Free energy of the spin-½ anisotropic XY ferromagnet in a field on the diamond lattice at T = 6

The infinite diamond lattice has sites A and B in each cell (x,y,z). The bonds are A–B, A–B(−1,0,0), A–B(0,−1,0), A–B(0,0,−1) and their translates, where a bare letter means cell 0. Each site has Pauli matrices X, Y, Z, and H is the sum of −2 XᵢXⱼ − YᵢYⱼ over bonds and −3 Zᵢ over sites. Bound f = −T ln tr e^(−H/T) per site.

Bounds are rounded outwards (lower ones down, upper ones up). Gaps and their scale Δ come from the printed numbers, and Δ is rounded up.

Cover the lattice with copies of a tile of N sites. The product of their Gibbs states gives Nf ≤ −T ln tr e^(−H_tile/T) + ⟨cut bonds⟩ (Gibbs–Bogoliubov). For a lower bound, put bonds related by H's symmetries in one class, and divide each coupling in the tile by the share of its class that the tiles keep. H is then the mean of that tiling's symmetric images, and as f is concave in H, Nf is at least the scaled tile's free energy.

The tile 1 = A, 2 = B has these levels.
even number of ↓: on ↑↑, ↓↓, [−6, −1; −1, 6] gives −√37, √37
odd number of ↓: on ↑↓, ↓↑, [0, −3; −3, 0] gives −3, 3
The trace is e^(1.0138) + e^(1/2) + e^(−1/2) + e^(−1.014) ≈ 5.374, and the cut bonds average zero, so f ≤ −5.0447. Scaling 1–2 by 4 makes the trace e^(2) + e^(1.20185) + e^(−1.2019) + e^(−2) ≈ 11.1513, so f ≥ −7.2347.

The tile 1 = B(0,0,−1), 2 = A, 3 = B, 4 = A(0,0,1), repeated by (1,0,0), (0,1,0) and (0,0,2), has these levels.
even number of ↓: the characteristic polynomial has the factor E⁶ − 195E⁴ + 6611E² − 81, and the levels are −12.301, −6.609, −3, −0.111, 0.111, 3, 6.609, 12.301
odd number of ↓: −11.010, −7.899, −4.291, −1.401, 1.401, 4.291, 7.899, 11.010
With them unrounded, the trace is e^(2.05) + e^(1.84) + e^(1.32) + e^(1.10) + e^(0.72) + … ≈ 30.506, so f ≤ −5.1268. Scaling 1–2, 2–3, 3–4 by 8/3 makes the trace e^(3.32) + e^(3.17) + e^(2.01) + e^(1.86) + e^(4/3) + … ≈ 77.148, so f ≥ −6.5186.

These are the bounds from the most compact tiles found, with times that leave out that search.
N | bonds kept | f ≥ | f ≤ | time
2 | 1 of 4 | −7.2347 | −5.0447 | 0.01 s
4 | 3 of 8 | −6.5186 | −5.1268 | 0.01 s
6 | 6 of 12 | −6.1733 | −5.2097 | 0.02 s
10 | 11 of 20 | −6.0591 | −5.2424 | 0.6 s

Now order the sites by z, then y, then x, then letter. Give each a shield, a few earlier sites, and let h be its bonds to earlier sites plus its field. By strong subadditivity, f is at least the mean over sites of ⟨h⟩ − T[S(site and shield) − S(shield)]. Each term alone is at least −T ln λmax(R), where R is e^(−h/T) traced over the site.
A has the earlier neighbours B(−1,0,0), B(0,−1,0), B(0,0,−1), and R has eigenvalues 2.383 (×2), 2.422 (×2), 2.530, 2.623, 3.498, 3.514. Its shield then grows by B(1,−1,0), B(0,1,−1).
B has the earlier neighbour A, and R has eigenvalues 2.383, 2.422. Its shield then grows by B(1,−1,0), B(0,1,−1), B(1,0,−1), B(−1,0,0).
So −3 ln(3.514 × 2.422) gives f ≥ −6.43. The Markov entropy decomposition instead minimizes that mean over density matrices that agree wherever their images under H's symmetries overlap, with shields grown to k sites. Its gap to the best tiling's f ≤ −5.2424 is given relative to Δ = 1.47, the most that the best lower bound lets f lie below −T ln 2.
k | unknown averages | f ≥ | gap/Δ | time
1 | 24 | −6.0068 | 52% | 0.2 s
2 | 34 | −5.7788 | 36% | 0.2 s
3 | 72 | −5.7695 | 36% | 0.3 s
4 | 386 | −5.6405 | 27% | 2 s
5 | 1545 | −5.6286 | 26% | 26 s

These are some uncertified averages in the density matrices that attain those bounds, with a dash where none of them holds the sites.
average | k = 1 | k = 2 | k = 5
⟨XX⟩ on A, B | 0.498 | 0.450 | 0.373
⟨YY⟩ on A, B | 0.110 | 0.103 | 0.105
⟨Z⟩ on A | 0.335 | 0.349 | 0.365
⟨XX⟩ on B(−1,0,0), B(0,−1,0) | 0.815 | 0.449 | 0.254
⟨XX⟩ on A, B(1,−1,0) | – | 0.839 | 0.371

With translations as the only lattice symmetry, k = 3 gives −5.8735. For comparison, the high-temperature series −T ln 2 − (19/2)T⁻¹ + (715/12)T⁻³ is no bound. It is set beside the bounds on f here.
T | k = 3 ≥ | tiles ≤ | series
24 | −17.042 | −16.935 | −17.027
12 | −9.145 | −8.903 | −9.075
6 | −5.770 | −5.242 | −5.466
3 | −4.774 | −3.833 | −3.039
3/2 | −4.660 | −3.408 | 10.281